Certified correlations of the spin-(½, ½, 1, ½) Heisenberg chain of linked three-pointed stars

Each cell n ∈ ℤ has spins aₙ, bₙ, cₙ and dₙ of lengths ½, ½, 1 and ½ (ħ = 1), and

H = Σₙ [aₙ·bₙ + bₙ·cₙ + bₙ·dₙ + dₙ·aₙ₊₁].

Bound the mean of O = dₙ·aₙ₊₁, averaged over n, in every ground state, and then other correlations.

Bounds, including those on probabilities, are rounded outwards (lower ones down, upper ones up). Widths and probabilities come from the printed bounds.

The spectrum of O runs from −0.75 to 0.25. A matrix-product state of bond dimension χ = 48 has energy at most U = −1.9834 per cell. A ground state of H is a trial state for H + tΣₙO, so if that operator's energy is at least L(t), then t⟨O⟩ ≥ L(t) − U.

For t = 2, that operator is the sum of the translates of

K = 0.1 a₁·b₁ + 0.9 a₂·b₂ + 0.8 b₁·c₁ + 0.2 b₂·c₂ + b₁·d₁ + 3 d₁·a₂.

The lowest sectors of K begin at −3.384 for total spin ½, −3.366 for 3/2 and −3.101 for 5/2. So ⟨O⟩ ≥ (−3.384 + 1.9834)/2 ≥ −0.701.

For t = −1, take

K = a₁·b₁ + b₁·c₁ + b₁·d₁.

The cluster also holds a₂, which this operator leaves free but the sectors count. The sectors of K begin at −1 for total spin 0, −1.5 for 1, −1.5 for 2 and 1 for 3. So ⟨O⟩ ≤ (−1.5 + 1.9834)/(−1) ≤ −0.483.

Averaged over translations, any state's density matrix on the consecutive sites c₁, d₁, a₂, b₂, c₂, d₂, a₃, b₃, c₃ (written c₁…c₃) has equal marginals on its first and last five spins. Minimizing the energy over all such matrices, at round values of t picked with hindsight from the optimization below, gives:

t | L(t) | ⟨O⟩
−0.5 | −1.706 | ≤ −0.554
−0.2 | −1.8699 | ≤ −0.567
−0.1 | −1.9290 | ≤ −0.544
0.2 | −2.1155 | ≥ −0.661
0.5 | −2.312 | ≥ −0.658
1 | −2.653 | ≥ −0.670

With t optimized for each side, and shown rounded, the interval closes as follows. A longer cluster gave a lower L(0) and is left out. Each row rests on separate certificates, which are not printed. At infinite t, H drops out, which leaves a bound on O alone, such as an end of its spectrum. Widths are fractions of the operator's spectral range.

best cluster tried of each length, by L(0) | L(0) | best t (lower, upper) | ⟨O⟩ | width | time
a₁…a₂ | −2.097 | ∞, −0.844 | −0.75 to −0.492 | 26% | 0.2 s
c₁…d₂ | −2.031 | 1.55, −0.64 | −0.718 to −0.504 | 21% | 0.1 s
a₁…c₂ | −2.004 | 0.73, −0.4476 | −0.677 to −0.531 | 15% | 0.2 s
a₁…d₂ | −2.004 | 0.72, −0.446 | −0.677 to −0.531 | 15% | 0.4 s
c₁…c₃ | −1.9898 | 0.35, −0.26 | −0.655 to −0.569 | 8.6% | 1 s

Without any U, c₁…c₃ allows −0.75 to 0.25; with U = −1.24999 (χ = 1), −0.75 to 0.232; with U = −1.928 (χ = 2), −0.717 to −0.453; with U = −1.9737 (χ = 4), −0.676 to −0.539; with U = −1.9817 (χ = 8), −0.660 to −0.563.

The same method bounds other means. The last two columns, from the density matrix that gives L(0) and from the trial state, are uncertified.

operator | spectral range | proved on c₁…c₃ | width | at L(0) | trial state
aₙ·bₙ | 1 | −0.305 to −0.195 | 11% | −0.250 | −0.243
bₙ·cₙ | 1.5 | −0.916 to −0.821 | 6.3% | −0.873 | −0.877
dₙ·aₙ₊₁ | 1 | −0.655 to −0.569 | 8.6% | −0.615 | −0.620
cₙ·dₙ | 1.5 | 0.287 to 0.410 | 8.2% | 0.355 | 0.343
cₙ·aₙ₊₁ | 1.5 | −0.489 to −0.300 | 13% | −0.396 | −0.380
dₙ·bₙ₊₁ | 1 | 0.143 to 0.201 | 5.8% | 0.174 | 0.169
aₙ·dₙ | 1 | 0.058 to 0.162 | 10% | 0.112 | 0.095
cₙ·bₙ₊₁ | 1.5 | 0.248 to 0.381 | 8.9% | 0.324 | 0.281
aₙ·aₙ₊₁ | 1 | −0.190 to −0.048 | 14% | −0.114 | −0.091

These averages over n have consequences. The spins bₙ and cₙ are entangled for at least some n, as −0.821 < −0.5, the limit for separable states. The spins dₙ and aₙ₊₁ are entangled for at least some n, as −0.569 < −0.25, and form a singlet with mean probability 81.9 to 90.5%.